Three strictly correlated electrons in a dot of 16 squares

In the continuous plane, the density ρ is constant on unit squares, listed with their lowest corners: A (1,0) 0.1, B (1,1) 0.1, C (4,1) 0.1, D (5,1) 0.1, E (1,2) 0.2, F (2,2) 0.1, G (3,2) 0.1, H (4,2) 0.1, J (1,3) 0.3, K (2,3) 0.2, L (3,3) 0.1, M (4,3) 0.1, P (0,4) 0.3, Q (1,4) 0.6, R (2,4) 0.3, Y (3,4) 0.2. Pairs at distance d repel with w = 1/d. V is the least mean repulsion of any plan, a joint distribution of the 3 positions with density ρ.

Bounds on V are rounded outwards (lower ones down, upper ones up). Gaps come from the printed numbers.

With ∫rρ = (6.9, 10.5) and ∫r²ρ = 62.00, the mean d² of a pair is at most (62.00 − 157.86/3) = 9.38, which would need a fixed centre of mass. As w is falling and convex in d², V ≥ 0.979.

A plan on cell centres becomes a continuous one, with the same distances, when all particles slide together across their cells. This one gives V ≤ 1.300:
probability | cells | d² | repulsion, rounded
0.1 | AKQ | 10, 16, 2 | 0.316 + 0.250 + 0.707 = 1.273
0.1 | BLQ | 8, 9, 5 | 0.354 + 0.333 + 0.447 = 1.134
0.1 | CJR | 13, 13, 2 | 0.277 + 0.277 + 0.707 = 1.261
0.1 | DKQ | 13, 25, 2 | 0.277 + 0.200 + 0.707 = 1.184
0.1 | EMQ | 10, 4, 10 | 0.316 + 0.500 + 0.316 = 1.132
0.1 | EQY | 4, 8, 4 | 0.500 + 0.354 + 0.500 = 1.354
0.1 | FPR | 8, 4, 4 | 0.354 + 0.500 + 0.500 = 1.354
0.1 | GPR | 13, 5, 4 | 0.277 + 0.447 + 0.500 = 1.224
0.1 | HJQ | 10, 13, 1 | 0.316 + 0.277 + 1.000 = 1.593
0.1 | JPY | 2, 5, 9 | 0.707 + 0.447 + 0.333 = 1.487

For a lower bound, take any plan and round each coordinate up or down at random, independently and without bias, to a mesh of spacing h. That adds a variance of h²/6 on average, so if w″ ≤ κ the repulsion rises by at most κh²/6 for each pair and axis, or κh² in all. Lowering 1/d to (3c² − d²)/(2c³) for d < c makes κ = 2/c³. Whatever the plan, each cell's weight goes equally to its corners, giving node occupations m. So for any potential u on the nodes, the rounded plan costs at least the mesh bound, Σmu + min(repulsion − Σu), minimized over all their configurations. For h = 1 and c = 2.5, with an optimal u rounded:
y = 0, x = 1, 2: m = 0.025, 0.025; u = 0.085, 0.1
y = 1, x = 1, 2, 4, 5, 6: m = 0.05, 0.05, 0.025, 0.05, 0.025; u = 0.216, 0.247, 0.154, 0.071, 0
y = 2, x = 1, 2, 3, 4, 5, 6: m = 0.075, 0.1, 0.05, 0.075, 0.075, 0.025; u = 0.376, 0.445, 0.376, 0.266, 0.142, 0.043
y = 3, x = 1, 2, 3, 4, 5: m = 0.125, 0.2, 0.125, 0.1, 0.05; u = 0.516, 0.62, 0.566, 0.359, 0.2
y = 4, x = 0, 1, 2, 3, 4, 5: m = 0.075, 0.3, 0.35, 0.2, 0.1, 0.025; u = 0.361, 0.574, 0.646, 0.576, 0.366, 0.201
y = 5, x = 0, 1, 2, 3, 4: m = 0.075, 0.225, 0.225, 0.125, 0.05; u = 0.302, 0.468, 0.544, 0.471, 0.305
Rounded down, Σmu is 1.3701 and the minimum is −0.2942, with particles at (3, 2), (1, 4) and (3, 5).

Finer meshes, with upper bounds from sliding plans across cells of side h (the best of which stands for V in gap/V), give
h | nodes | c | mesh bound | κh², rounded up | V ≥ | V ≤ | gap/V | time
1 | 29 | 2.5 | 1.075 | 0.128 | 0.947 | 1.300 | 29% | 0.03 s
1/2 | 89 | 2.1 | 1.149 | 0.054 | 1.095 | 1.223 | 11% | 0.2 s
1/3 | 181 | 1.9 | 1.175 | 0.033 | 1.142 | 1.210 | 5.6% | 1 s
1/4 | 305 | 1.9 | 1.177 | 0.019 | 1.158 | 1.206 | 4.0% | 2 s

Averages over the finest plan (uncertified):
one electron in | the others' centre | nearest neighbour
A, around (1.5, 0.5) | (2.1, 4.1) | 3.4
B, around (1.5, 1.5) | (2.4, 4.3) | 2.6
C, around (4.5, 1.5) | (1.8, 4.2) | 3.5
D, around (5.5, 1.5) | (1.8, 4.0) | 3.7
E, around (1.5, 2.5) | (2.6, 4.2) | 2.1
F, around (2.5, 2.5) | (1.7, 4.5) | 2.1
G, around (3.5, 2.5) | (1.2, 4.4) | 2.3
H, around (4.5, 2.5) | (1.6, 4.1) | 3.0
J, around (1.5, 3.5) | (2.9, 3.6) | 1.7
K, around (2.5, 3.5) | (2.5, 3.0) | 1.8
L, around (3.5, 3.5) | (1.4, 3.6) | 2.2
M, around (4.5, 3.5) | (1.6, 3.8) | 2.8
P, around (0.5, 4.5) | (2.9, 3.2) | 1.9
Q, around (1.5, 4.5) | (2.7, 3.0) | 1.9
R, around (2.5, 4.5) | (2.1, 3.0) | 1.8
Y, around (3.5, 4.5) | (1.5, 3.1) | 2.1